# Anderson's bound from overlapping clusters, with boundary terms: H₅⁻ on a cubic lattice with spacing 2.30 Å

H₅⁻, on the sites (0,1,0), (1,0,0), (1,1,0), (1,2,0), (1,2,1) of a cubic lattice with spacing 2.30 Å. We keep all 6 electrons, in 5 atom-centred combinations of RHF/cc-pVDZ orbitals. They are 1 = s(H1), 2 = s(H2), 3 = s(H3), 4 = s(H4), 5 = s(H5). Only the Coulomb integrals (pp|qq) are kept, and the mean field of the others is included in h. Off-diagonal elements of h that are smaller than 30 millihartree are dropped.

H = Σ h_pq E_pq + ½ Σ (pq|rs) (E_pq E_rs − δ_qr E_ps), where E_pq = a†_p↑ a_q↑ + a†_p↓ a_q↓. It is defined by these rounded integrals, in units of 5 millihartree, with h_pq = h_qp and (pq|rs) = (qp|rs) = (rs|pq). Any others are zero.
h11 = −238, h22 = −223, h33 = −273, h44 = −251, h55 = −228, h13 = −9, h23 = −10, h34 = −9, h45 = −9
(11|11) = 115, (11|22) = 33, (11|33) = 46, (11|44) = 33, (11|55) = 27, (22|22) = 112, (22|33) = 47, (22|44) = 23, (22|55) = 21, (33|33) = 124, (33|44) = 45, (33|55) = 32, (44|44) = 122, (44|55) = 47, (55|55) = 119

Proved bounds are rounded outwards, and the gaps between them come from the printed numbers. Means, estimates and other approximate numbers below are rounded one at a time, so a list of them can miss its exact total in the last digit, and one that shows as zero may just be small. The bounds and gains that are used to compare choices come from unrounded coefficients, so a proof with rounded ones can differ from them. Choices that are combined are tuned again together, so their gains do not simply add.

The aim is to bound the lowest energy E of 6 electrons from below. If H is a sum of terms H_c on small clusters, and each has the lowest level e_c, then every H_c − e_c is a sum of squares, and E ≥ Σ e_c. Let z1 = E_11 − 1 be the excess of electrons in orbital 1, S1 its spin, T12 = E_12 + E_21 a hop and P12 = (E_12² + E_21²)/2 a pair hop, and so on.

## A trial state

For an upper bound use a Gutzwiller state ψ. Start from the determinant with these molecular orbitals, given as unnormalized combinations of orbitals 1 to 5:
two electrons in each of (0, 1, 2, 9, 20), (20, 0, 7, 2, −3) and (−3, 20, 7, 2, −1)
Expand it in occupations of the original orbitals, and multiply each term by g_p for every doubly occupied p, with g = (0.15, 0.2, 0.5, 0.5, 0.1).
Summing exactly over its determinants gives ⟨z⟩ ≈ (0.27, 0.37, 0.28, 0.06, 0.02) and E ≤ −866.13.

## Making H short-ranged

Choose a few clusters so that every hop and exchange integral lies in one, preferring those whose couplings are strong and share an orbital: A = {1, 2, 3}, B = {1, 3, 4}, C = {2, 3, 4} and D = {3, 4, 5}. We allow at most four clusters of three orbitals, and stop sooner if an extra one would add little in that respect.
In terms of the z, H has the constant −859, the linear terms −41.5 z1 − 43 z2 − 41 z3 − 42 z4 − 41.5 z5, and the repulsion ½ Σ J_pq z_p z_q, with J_pq = (pp|qq). The repulsion reaches beyond the clusters, so split it into a part that fits inside them and a long-ranged part W(z) that is a sum of squares when the charges add up to zero. The more is kept inside, the less is lost with W. Tuned numerically for clusters that share each term equally, and rounded, the part inside is
46.4 z1² + 50.9 z2² + 36.2 z3² + 38 z4² + 43.5 z5² + 16.9 z1 z2 + 9.2 z1 z3 − 0.9 z1 z4 + 16.2 z2 z3 − 4.9 z2 z4 − 3.7 z3 z4 − 9.7 z3 z5 + 8.1 z4 z5
Exact elimination shows that the rest, W, is nonnegative for charges that add up to zero. So W(z − m) ≥ 0 for m = (0.3, 0.4, 0.3, 0, 0), which is near ⟨z⟩ and has the same sum as z. Dropping that square leaves W(z) − W(z − m), which has at most a constant and terms that are linear in z. Since Σ z = 1, we can also take a tuned chemical potential μ = 21.1 from every linear term and put it in the constant, which matters because the number of electrons in a cluster is not fixed. Then
H ≥ −850.977 − 38.46 z1 − 45.95 z2 − 23.26 z3 − 27.16 z4 − 33.59 z5 + 46.4 z1² + 50.9 z2² + 36.2 z3² + 38 z4² + 43.5 z5² + 16.9 z1 z2 + 9.2 z1 z3 − 0.9 z1 z4 + 16.2 z2 z3 − 4.9 z2 z4 − 3.7 z3 z4 − 9.7 z3 z5 + 8.1 z4 z5 − 9 T13 − 10 T23 − 9 T34 − 9 T45

## Equal shares

Divide each term about equally among the clusters that contain it:
HA = −19.2 z1 − 23 z2 − 5.8 z3 + 23.2 z1² + 25.4 z2² + 9.1 z3² + 16.9 z1 z2 + 4.6 z1 z3 − 4.5 T13 + 8.1 z2 z3 − 5 T23
HB = −19.26 z1 − 5.8 z3 − 9.1 z4 + 23.2 z1² + 9.1 z3² + 12.7 z4² + 4.6 z1 z3 − 4.5 T13 − 0.9 z1 z4 − 1.2 z3 z4 − 3 T34
HC = −22.95 z2 − 5.8 z3 − 9.1 z4 + 25.5 z2² + 9.1 z3² + 12.7 z4² + 8.1 z2 z3 − 5 T23 − 4.9 z2 z4 − 1.2 z3 z4 − 3 T34
HD = −5.86 z3 − 8.96 z4 − 33.59 z5 + 8.9 z3² + 12.6 z4² + 43.5 z5² − 1.3 z3 z4 − 3 T34 − 9.7 z3 z5 + 8.1 z4 z5 − 9 T45

| cluster | lowest level, rounded down, with its three best numbers of electrons |
| --- | --- |
| A | −5.81 with 3 (doublet); −5.82 with 4 (singlet); 9.27 with 5 (doublet) |
| B | −3.73 with 3 (doublet); −3.57 with 4 (singlet); 1.24 with 5 (doublet) |
| C | −5.04 with 3 (doublet); −5.53 with 4 (singlet); −2.4 with 5 (doublet) |
| D | −7.69 with 3 (doublet); −7.83 with 4 (singlet); −4.94 with 5 (doublet) |

So E ≥ −850.977 − 5.82 − 3.73 − 5.53 − 7.83 = −873.887.

## Where the clusters disagree

The bound can be low because we dropped a square, or because the separate ground states of the clusters fail to fit together into one state of all the electrons. To fit, they must at least agree about the orbitals that they share. We compare seven types of operator on those orbitals: charges, squared charges, products of charges, hops, spin couplings, pair hops and hops times charges, by which we mean (z_p + z_q) T_pq. Here are the means in those ground states, for up to three operators of each type, on which they differ most.

| operator | in each cluster | in ψ |
| --- | --- | --- |
| z1 | 0.29 in A, 0.09 in B | 0.27 |
| z3 | 0.29 in A, −0.09 in B, 0.08 in C, 0.69 in D | 0.28 |
| z4 | 0.00 in B, 0.46 in C, 0.04 in D | 0.06 |
| z1² | 0.31 in A, 0.13 in B | 0.28 |
| z3² | 0.40 in A, 0.15 in B, 0.42 in C, 0.69 in D | 0.37 |
| z4² | 0.03 in B, 0.46 in C, 0.38 in D | 0.11 |
| z1 z3 | −0.06 in A, −0.12 in B | −0.03 |
| T13 | 1.12 in A, 1.17 in B | 0.96 |
| S1·S3 | −0.27 in A, −0.59 in B | −0.23 |
| P13 | 0.04 in A, 0.08 in B | 0.02 |
| (z1 + z3) T13 | 0.56 in A, 0.00 in B | 0.54 |
| z2 z3 | −0.05 in A, −0.17 in C | −0.04 |
| T23 | 1.13 in A, 1.26 in C | 1.03 |
| S2·S3 | −0.18 in A, −0.21 in C | −0.19 |
| (z2 + z3) T23 | 0.69 in A, 0.54 in C | 0.64 |
| z3 z4 | −0.02 in B, −0.17 in C, −0.16 in D | −0.02 |
| T34 | 0.42 in B, 1.24 in C, 1.05 in D | 0.50 |
| S3·S4 | −0.19 in B, −0.22 in C, −0.08 in D | −0.04 |
| (z3 + z4) T34 | −0.03 in B, 0.52 in C, 0.64 in D | 0.24 |

Adding x times an operator to one cluster and taking it from another leaves the sum unchanged. To first order it raises the bound by x times the difference of the means, so it should be added where its mean is larger. But that holds only until another level of a cluster becomes its lowest, which can be almost at once, as tuning μ tends to leave two levels nearly tied. So the means are only a guide. Even operators that aren't in H can be moved.

Here is the bound when some types of operator may be moved in the best way, with μ and the split of the repulsion tuned again each time (computed, not proved). With exactly equal shares it is about −873.70, and all the types together would give about −868.97. To find which of them matter, add them one at a time, best first. Stop at four, or once all the rest would gain less than 1 millihartree or 8% of the remaining gap to the upper bound. Besides rounding, two things can make a proof fall short of these bounds: its tuning favours small coefficients, and leaves W a safety margin.

Alone: charges, −872.46; squared charges, −873.19; products of charges, −873.19; hops, −873.13; spin couplings, −873.21; pair hops, −873.58; hops times charges, −873.33. Take the charges.

Adding next: squared charges, −870.04; products of charges, −872.26; hops, −872.26; spin couplings, −872.00; pair hops, −872.43; hops times charges, −872.33. Take the squared charges.

Adding next: products of charges, −869.94; hops, −869.39; spin couplings, −869.80; pair hops, −869.61; hops times charges, −869.81. Take the hops.

Adding next: products of charges, −869.17; spin couplings, −869.36; pair hops, −869.34; hops times charges, −869.32. Take the products of charges.

## A second bound

Tuned again for that choice, and rounded, the part inside is
35.8 z1² + 40.3 z2² + 20.2 z3² + 50.9 z4² + 54.1 z5² − 4.3 z1 z2 − 17.4 z1 z3 + 1.3 z1 z4 − 10.4 z2 z3 − 2.7 z2 z4 − 6.8 z3 z4 − 15.1 z3 z5 + 31.7 z4 z5
Exact elimination shows that the new W is also nonnegative for charges that add up to zero. With the same m, and μ = 32,
H ≥ −852.297 − 26.54 z1 − 34.03 z2 − 5.94 z3 − 38.67 z4 − 42.87 z5 + 35.8 z1² + 40.3 z2² + 20.2 z3² + 50.9 z4² + 54.1 z5² − 4.3 z1 z2 − 17.4 z1 z3 + 1.3 z1 z4 − 10.4 z2 z3 − 2.7 z2 z4 − 6.8 z3 z4 − 15.1 z3 z5 + 31.7 z4 z5 − 9 T13 − 10 T23 − 9 T34 − 9 T45

Letting the charges, squared charges, hops and products of charges move, and rounding, gives
HA = −24.5 z1 − 25.3 z2 − 1.9 z3 + 33.4 z1² + 30.5 z2² + 10.9 z3² − 4.3 z1 z2 − 18.3 z1 z3 − 8.7 T13 − 8.2 z2 z3 − 7.9 T23
HB = −2.04 z1 − 0.9 z3 − 0.9 z4 + 2.4 z1² + 1.1 z3² + 1.1 z4² + 0.9 z1 z3 − 0.3 T13 + 1.3 z1 z4 + 1.5 z3 z4 − 0.2 T34
HC = −8.73 z2 − 1.6 z3 + 9.8 z2² + 3.2 z3² + 1.6 z4² − 2.2 z2 z3 − 2.1 T23 − 2.7 z2 z4 − 0.4 z3 z4 − 0.9 T34
HD = −1.54 z3 − 37.77 z4 − 42.87 z5 + 5 z3² + 48.2 z4² + 54.1 z5² − 7.9 z3 z4 − 7.9 T34 − 15.1 z3 z5 + 31.7 z4 z5 − 9 T45

| cluster | lowest level, rounded down, with its three best numbers of electrons |
| --- | --- |
| A | −7.79 with 3 (doublet); −7.82 with 4 (singlet); −7.7 with 6 (singlet) |
| B | −0.26 with 3 (doublet); −0.23 with 4 (singlet); 1.34 with 5 (doublet) |
| C | −1.54 with 3 (doublet); −1.5 with 4 (singlet); −1.48 with 5 (doublet) |
| D | −7.41 with 3 (doublet); −7.44 with 4 (singlet); −7.46 with 5 (doublet) |

So E ≥ −852.297 − 7.82 − 0.26 − 1.54 − 7.46 = −869.377.

The lower bound is at most 3.25 below the upper bound. Evaluating each nonnegative part in ψ shows where that slack lies.

| part | slack |
| --- | --- |
| the dropped square W(z − m) | 0.05 |
| cluster A, above its lowest level | 0.83 |
| cluster B, above its lowest level | 0.17 |
| cluster C, above its lowest level | 0.43 |
| cluster D, above its lowest level | 1.76 |
| rounding of the total and of the rows above | 0.01 |

## Result

So, rounding outwards, −869.38 ≤ E ≤ −866.13 is proved for this Hamiltonian. The window is 3.25 wide (about 16 millihartree). Diagonalizing in floating point gives E ≈ −866.64, which isn't part of the proof.

# The same method for 8 electrons in 6 orbitals of diaminocarbene with its C–N3 bond stretched to 1.50 Å

Diaminocarbene (CH₄N₂, SMILES N[C]N, with its heavy atoms numbered from the left), with its C–N3 bond stretched from 1.33 to 1.50 Å. Bond lengths in Å: N1–C 1.33. We keep 8 electrons in 6 atom-centred combinations of RHF/6-31G orbitals, and freeze the other 16. They are 1 = sp(C→N3), 2 = sp(N3→C), 3 = p(N1), 4 = p(C), 5 = p(N3), 6 = sp(C). Only the Coulomb integrals (pp|qq) and the larger exchange integrals (pq|pq) are kept, and the mean field of the others is included in h. Off-diagonal elements of h that are smaller than 30 millihartree are dropped.

H = Σ h_pq E_pq + ½ Σ (pq|rs) (E_pq E_rs − δ_qr E_ps), where E_pq = a†_p↑ a_q↑ + a†_p↓ a_q↓. It is defined by these rounded integrals, in units of 10 millihartree, with h_pq = h_qp and (pq|rs) = (qp|rs) = (rs|pq). Any others are zero.
h11 = −343, h22 = −361, h33 = −262, h44 = −314, h55 = −308, h66 = −312, h12 = −44, h16 = −8, h26 = −10, h34 = −14, h45 = −11
(11|11) = 77, (11|22) = 50, (11|33) = 33, (11|44) = 61, (11|55) = 38, (11|66) = 55, (22|22) = 91, (22|33) = 24, (22|44) = 38, (22|55) = 67, (22|66) = 33, (33|33) = 69, (33|44) = 34, (33|55) = 21, (33|66) = 29, (44|44) = 63, (44|55) = 31, (44|66) = 55, (55|55) = 66, (55|66) = 27, (66|66) = 66
(14|14) = 6, (16|16) = 5, (25|25) = 7, (46|46) = 8

The aim is to bound the lowest energy E of 8 electrons from below.

## A trial state

For an upper bound use a Gutzwiller state ψ. Start from the determinant with these molecular orbitals, given as unnormalized combinations of orbitals 1 to 6:
two electrons in each of (3, 4, 0, 0, 0, 0), (0, 0, 20, 6, −1, 0), (0, 0, −1, 4, 20, 0) and (0, 0, 0, 0, 0, 1)
Expand it in occupations of the original orbitals, and multiply each term by g_p for every doubly occupied p, with g = (0.85, 0.8, 0.6, 0.85, 0.6, 0.7).
Summing exactly over its determinants gives ⟨z⟩ ≈ (−0.21, 0.21, 0.67, −0.50, 0.83, 1.00) and E ≤ −1515.66.

## Making H short-ranged

Choose a few clusters so that every hop and exchange integral lies in one, preferring those whose couplings are strong and share an orbital: A = {1, 2, 5}, B = {1, 2, 6}, C = {1, 4, 6} and D = {3, 4, 5}. We allow at most four clusters of three orbitals, and stop sooner if an extra one would add little in that respect.
In terms of the z, H has the constant −1317, the linear terms −73 z1 − 107 z2 − 86.5 z3 − 70.5 z4 − 94.5 z5 − 86.5 z6, and the repulsion ½ Σ J_pq z_p z_q, with J_pq = (pp|qq) − ½ (pq|pq) for p ≠ q and J_pp = (pp|pp). An exchange integral also contributes (pq|pq)(P_pq − 2 S_p·S_q). The repulsion reaches beyond the clusters, so split it into a part that fits inside them and a long-ranged part W(z) that is a sum of squares when the charges add up to zero. Tuned numerically for clusters that share each term equally, and rounded, the part inside is
6.2 z1² + 27 z2² + 19.5 z3² + 2.7 z4² + 7.2 z5² + 4.2 z6² + 5.5 z1 z2 + 0.4 z1 z4 − 6.6 z1 z5 + 3.9 z1 z6 + 22.2 z2 z5 + 12.5 z2 z6 − 3.6 z3 z4 − 16 z3 z5 − 12.6 z4 z5 − 1.9 z4 z6
Exact elimination shows that the rest, W, is nonnegative for charges that add up to zero. So W(z − m) ≥ 0 for m = (−0.2, 0.2, 0.7, −0.5, 0.8, 1), which is near ⟨z⟩ and has the same sum as z. Dropping that square leaves W(z) − W(z − m), which has at most a constant and terms that are linear in z. Since Σ z = 2, we can also take a tuned chemical potential μ = 2.2 from every linear term and put it in the constant, which matters because the number of electrons in a cluster is not fixed. Then
H ≥ −1372.836 − 0.64 z1 − 59.36 z2 − 29.7 z3 + 8.68 z4 − 24.98 z5 − 21.27 z6 + 6.2 z1² + 27 z2² + 19.5 z3² + 2.7 z4² + 7.2 z5² + 4.2 z6² + 5.5 z1 z2 + 0.4 z1 z4 − 6.6 z1 z5 + 3.9 z1 z6 + 22.2 z2 z5 + 12.5 z2 z6 − 3.6 z3 z4 − 16 z3 z5 − 12.6 z4 z5 − 1.9 z4 z6 − 44 T12 − 12 S1·S4 + 6 P14 − 8 T16 − 10 S1·S6 + 5 P16 − 14 S2·S5 + 7 P25 − 10 T26 − 14 T34 − 11 T45 − 16 S4·S6 + 8 P46

## Equal shares

Divide each term about equally among the clusters that contain it:
HA = −0.2 z1 − 29.7 z2 − 12.5 z5 + 2.1 z1² + 13.5 z2² + 3.6 z5² + 2.8 z1 z2 − 22 T12 − 6.6 z1 z5 + 22.2 z2 z5 − 14 S2·S5 + 7 P25
HB = −0.2 z1 − 29.66 z2 − 10.6 z6 + 2.1 z1² + 13.5 z2² + 2.1 z6² + 2.7 z1 z2 − 22 T12 + 1.9 z1 z6 − 4 T16 − 5 S1·S6 + 2.5 P16 + 12.5 z2 z6 − 10 T26
HC = −0.24 z1 + 4.3 z4 − 10.67 z6 + 2 z1² + 1.4 z4² + 2.1 z6² + 0.4 z1 z4 − 12 S1·S4 + 6 P14 + 2 z1 z6 − 4 T16 − 5 S1·S6 + 2.5 P16 − 1.9 z4 z6 − 16 S4·S6 + 8 P46
HD = −29.7 z3 + 4.38 z4 − 12.48 z5 + 19.5 z3² + 1.3 z4² + 3.6 z5² − 3.6 z3 z4 − 14 T34 − 16 z3 z5 − 12.6 z4 z5 − 11 T45

| cluster | lowest level, rounded down, with its three best numbers of electrons |
| --- | --- |
| A | −47.31 with 2 (singlet); −45.43 with 3 (doublet); −47.26 with 4 (singlet) |
| B | −44.49 with 2 (singlet); −49.34 with 3 (doublet); −50.21 with 4 (singlet) |
| C | −13.03 with 2 (singlet); −12.97 with 3 (doublet); −13.1 with 4 (singlet) |
| D | −45.65 with 4 (singlet); −45.06 with 5 (doublet); −45.6 with 6 (singlet) |

So E ≥ −1372.836 − 47.31 − 50.21 − 13.1 − 45.65 = −1529.106.

## Where the clusters disagree

The bound can be low because we dropped a square, or because the separate ground states of the clusters fail to fit together into one state of all the electrons. Here are the means in those ground states, for up to three operators of each type, on which they differ most.

| operator | in each cluster | in ψ |
| --- | --- | --- |
| z1 | −0.75 in A, −0.25 in B, 0.17 in C | −0.21 |
| z2 | 0.73 in A, 0.28 in B | 0.21 |
| z5 | −0.99 in A, 0.75 in D | 0.83 |
| z1² | 0.77 in A, 0.47 in B, 0.96 in C | 0.44 |
| z2² | 0.77 in A, 0.48 in B | 0.44 |
| z4² | 1.00 in C, 0.56 in D | 0.57 |
| z1 z2 | −0.76 in A, −0.46 in B | −0.44 |
| T12 | 1.33 in A, 1.88 in B | 1.92 |
| S1·S2 | −0.17 in A, −0.38 in B | −0.42 |
| P12 | 0.19 in A, 0.38 in B | 0.38 |
| (z1 + z2) T12 | 0.00 in A, 0.03 in B | 0.00 |
| z1 z6 | −0.26 in B, 0.12 in C | −0.21 |
| T16 | −0.38 in B, 0.44 in C | 0.00 |
| P16 | −0.04 in B, 0.20 in C | 0.00 |
| (z1 + z6) T16 | −0.13 in B, 0.00 in C | 0.00 |

Here is the bound when some types of operator may be moved in the best way, with μ and the split of the repulsion tuned again each time (computed, not proved). With exactly equal shares it is about −1528.88, and all the types together would give about −1521.52.

Alone: charges, −1525.22; squared charges, −1526.89; products of charges, −1528.03; hops, −1526.73; spin couplings, −1528.77; pair hops, −1528.60; hops times charges, −1528.27. Take the charges.

Adding next: squared charges, −1523.96; products of charges, −1525.15; hops, −1523.19; spin couplings, −1525.19; pair hops, −1525.19; hops times charges, −1524.30. Take the hops.

Adding next: squared charges, −1521.88; products of charges, −1522.80; spin couplings, −1522.93; pair hops, −1522.86; hops times charges, −1523.10. Take the squared charges.

## A second bound

Tuned again for that choice, and rounded, the part inside is
17 z1² + 33 z2² + 23 z3² + 6 z4² + 23.5 z5² + 15.5 z6² + 16 z1 z2 + 11 z1 z4 + 7 z1 z5 + 13.5 z1 z6 + 41.5 z2 z5 + 3 z2 z6 − 3 z3 z4 − 4 z4 z5 + 8 z4 z6
Exact elimination shows that the new W is also nonnegative for charges that add up to zero. With the same m, and μ = 0.8,
H ≥ −1352.6 − 12.2 z1 − 64.2 z2 − 45.7 z3 − 1.7 z4 − 57.7 z5 − 33.7 z6 + 17 z1² + 33 z2² + 23 z3² + 6 z4² + 23.5 z5² + 15.5 z6² + 16 z1 z2 + 11 z1 z4 + 7 z1 z5 + 13.5 z1 z6 + 41.5 z2 z5 + 3 z2 z6 − 3 z3 z4 − 4 z4 z5 + 8 z4 z6 − 44 T12 − 12 S1·S4 + 6 P14 − 8 T16 − 10 S1·S6 + 5 P16 − 14 S2·S5 + 7 P25 − 10 T26 − 14 T34 − 11 T45 − 16 S4·S6 + 8 P46

Letting the charges, hops and squared charges move, and rounding, gives
HA = −9.2 z1 − 58.6 z2 − 22.3 z5 + 5.7 z1² + 27.3 z2² + 11.8 z5² + 8 z1 z2 − 35.1 T12 + 7 z1 z5 + 41.5 z2 z5 − 14 S2·S5 + 7 P25
HB = −5 z1 − 5.6 z2 − 8.6 z6 + 5.4 z1² + 5.7 z2² − 4.3 z6² + 8 z1 z2 − 8.9 T12 + 6.8 z1 z6 − 7.9 T16 − 5 S1·S6 + 2.5 P16 + 3 z2 z6 − 10 T26
HC = 2 z1 + 2.7 z4 − 25.1 z6 + 5.9 z1² + 8.8 z4² + 19.8 z6² + 11 z1 z4 − 12 S1·S4 + 6 P14 + 6.7 z1 z6 − 0.1 T16 − 5 S1·S6 + 2.5 P16 + 8 z4 z6 − 16 S4·S6 + 8 P46
HD = −45.7 z3 − 4.4 z4 − 35.4 z5 + 23 z3² − 2.8 z4² + 11.7 z5² − 3 z3 z4 − 14 T34 − 4 z4 z5 − 11 T45

| cluster | lowest level, rounded down, with its three best numbers of electrons |
| --- | --- |
| A | −56.68 with 2 (singlet); −70.69 with 3 (doublet); −70.64 with 4 (singlet) |
| B | −26.53 with 2 (singlet); −29.85 with 3 (doublet); −29.84 with 4 (singlet) |
| C | −0.38 with 2 (singlet); −8.33 with 3 (doublet); −8.32 with 4 (singlet) |
| D | −60.52 with 4 (singlet); −59.12 with 5 (doublet); −60.6 with 6 (singlet) |

So E ≥ −1352.6 − 70.69 − 29.85 − 8.33 − 60.6 = −1522.07.

The lower bound is at most 6.41 below the upper bound.

| part | slack |
| --- | --- |
| the dropped square W(z − m) | 0.00 |
| cluster A, above its lowest level | 1.13 |
| cluster B, above its lowest level | 0.27 |
| cluster C, above its lowest level | 4.68 |
| cluster D, above its lowest level | 0.33 |

## Result

So −1522.07 ≤ E ≤ −1515.66 is proved for this Hamiltonian. The window is 6.41 wide (about 64 millihartree). Diagonalizing in floating point gives E ≈ −1517.30, which isn't part of the proof.